Relaxation rate of a facilitated spin chain

In equilibrium the sites of an infinite chain independently hold 0 or 1, with probabilities 1/2 and 1/2. Site i is redrawn at rate 1 if at least one of the sets {i − 1} and {i + 2} holds only 1's, and is frozen otherwise. Bound the generator's gap Δ.

All bounds are rounded outwards (lower ones down, upper ones up). The percentage width comes from the printed bounds.

Minus the generator is H = Σhᵢ, where hᵢ = g(1 − average over site i), and the rate g depends on the context, which is written with a dot for that site. A site with 11 on its right is always mobile, so that string can spread to free any site, and only constants are invariant.

On 2 free sites (in parentheses) between fixed ones, the nonzero blocks of H are
0(00,01)01 (and 2 more with this spectrum): [[1,−1], [−1,1]]/2, eigenvalues 0, 1
0(00,01,10,11)10 (and 2 more with this spectrum): [[1,0,−1,0], [0,1,0,−1], [−1,0,2,−1], [0,−1,−1,2]]/2, characteristic polynomial x(x − 1)(2x² − 4x + 1), eigenvalues 0, (2 − √2)/2, 1, (2 + √2)/2
0(00,01,10,11)11 (and 2 more with this spectrum): [[2,−1,−1,0], [−1,2,0,−1], [−1,0,2,−1], [0,−1,−1,2]]/2, eigenvalues 0, 1 (×2), 2

On 3 free sites, the slowest blocks of H are
0(000,001,010,011,100,101,110,111)01 (and 2 more with this spectrum): [[1,−1,0,0,0,0,0,0], [−1,2,0,0,0,−1,0,0], [0,0,1,−1,0,0,0,0], [0,0,−1,2,0,0,0,−1], [0,0,0,0,2,−1,−1,0], [0,−1,0,0,−1,3,0,−1], [0,0,0,0,−1,0,2,−1], [0,0,0,−1,0,−1,−1,3]]/2, characteristic polynomial x(x − 1)²(2x² − 4x + 1)(2x³ − 8x² + 8x − 1), eigenvalues 0, 0.145, (2 − √2)/2, 1 (×2), 1.40, …
0(001,010,011,100,101,110,111)00: [[1,0,0,0,−1,0,0], [0,1,−1,0,0,0,0], [0,−1,2,0,0,0,−1], [0,0,0,1,0,−1,0], [−1,0,0,0,2,0,−1], [0,0,0,−1,0,2,−1], [0,0,−1,0,−1,−1,3]]/2, characteristic polynomial x(4x² − 6x + 1)²(4x² − 12x + 7), eigenvalues 0, (3 − √5)/4 (×2), (3 − √2)/2, (3 + √5)/4 (×2), (3 + √2)/2

Upper bounds. A test function Σₓe^(ikx)uₓ gives Δ ≤ f/S, its Dirichlet form over its variance, per site. Below, [w] is 1 where the string w occurs and 0 elsewhere. For u = [000000] at k = 0, f sums probability × rate × |change|² over one direction of each move that contributes: 00000(1→0)01 1/256 × 1/2 × 4; 00000(1→0)11 1/256 × 1/2 × 1; 10000(1→0)01 1/256 × 1/2 × 1; 1(1→0)00000 1/128 × 1/2 × 1. S is the Fourier sum of the covariances at all distances. The best few distinct bounds from each length of string, with k the best multiple of π/2 or π/3 for each u:
u | mean | covariance at distance 0, 1, … | k | S | f | Δ ≤
[0] | 1/2 | 1/4 | 0 | 1/4 | 3/16 | 3/4
[00] | 1/4 | 3/16, 1/16 | 0 | 5/16 | 7/32 | 7/10
[10] | 1/4 | 3/16, −1/16 | π | 5/16 | 11/32 | 11/10
[000] | 1/8 | 7/64, 3/64, 1/64 | 0 | 15/64 | 1/8 | 8/15
[100] | 1/8 | 7/64, −1/64, −1/64 | π/3 | 7/64 | 3/32 | 6/7
[0000] | 1/16 | 15/256, 7/256, 3/256, 1/256 | 0 | 37/256 | 1/16 | 16/37
[00000] | 1/32 | 31/1024, 15/1024, 7/1024, 3/1024, … | 0 | 83/1024 | 1/32 | 32/83
[000000] | 1/64 | 63/4096, 31/4096, 15/4096, 7/4096, … | 0 | 177/4096 | 1/64 | 64/177
Optimizing u on 2, 3, 7, 9 sites (2, 4, 64, 256 parameters, 0.7 s) gives Δ ≤ 0.675, 0.507, 0.240, 0.210 at k = 0.

Lower bounds. Let εₘ be the least nonzero level of m consecutive terms with the worst fixed boundary. Terms more than 2 apart commute, so their products are ≥ 0, and ‖h‖ ≤ 1. Squaring the block and adding its translates, as Knabe did, then gives Δ ≥ (mεₘ − 2²)/(m − 2), which no length below makes positive. More flexibly, a semidefinite program makes Σᵢⱼhᵢhⱼ/(m − |i − j|) − γΣhᵢ/m + Y⊗1 − 1⊗Y ≥ 0 on the block, where Y acts on the excited states of m − 1 terms, within each class of strings that they connect. Over all translates Y cancels and only distant products are missing, so H² ≥ γH and Δ ≥ γ.
m | largest matrix | εₘ ≥ | that boundary | unknowns in Y | γ | seconds
3 | 8 | 0.1453 | 0…01 | 39 | fails (≈ −0.37) | 0.04
4 | 16 | 0.1117 | 0…01 | 217 | fails (≈ −0.059) | 0.06
5 | 32 | 0.0887 | 1…00 | 945 | 0.0332 | 0.6
6 | 64 | 0.0746 | 1…00 | 3937 | 0.0333 | 16
7 | 128 | 0.0654 | 1…00 | – | not run | 0.1
8 | 256 | 0.0590 | 1…00 | – | not run | 0.4

What mattered at m = 5. Each version of that inequality is limited by a worst block state (uncertified), whose products at distance 0, 1, … add up to about the best γ, in units of its energy. With Y = 0 it has 17, 2, 54, 4, 23% of its energy on successive terms, whereas Y forces equal shares.
version | % of its energy in the leading contexts | products by distance | γ
Y = 0 | 0·01: 81, 0·11: 7, 1·10: 7, 1·11: 2, the rest: 3 | 1.000, −0.155, −1.200, 0.049, 0.060 | none
no products beyond distance 2 | 0·01: 61, 0·11: 14, 1·10: 11, 1·11: 7, the rest: 7 | 1.000, −0.193, −0.969 | none
full | 1·00: 88, 1·10: 10, 1·01: 1, 0·01: 1, the rest: <1 | 1.0000, −1.0483, 0.0713, 0.0096, 0.0007 | 0.0332

So 0.0333 ≤ Δ ≤ 0.210, a width of 84% of the upper bound.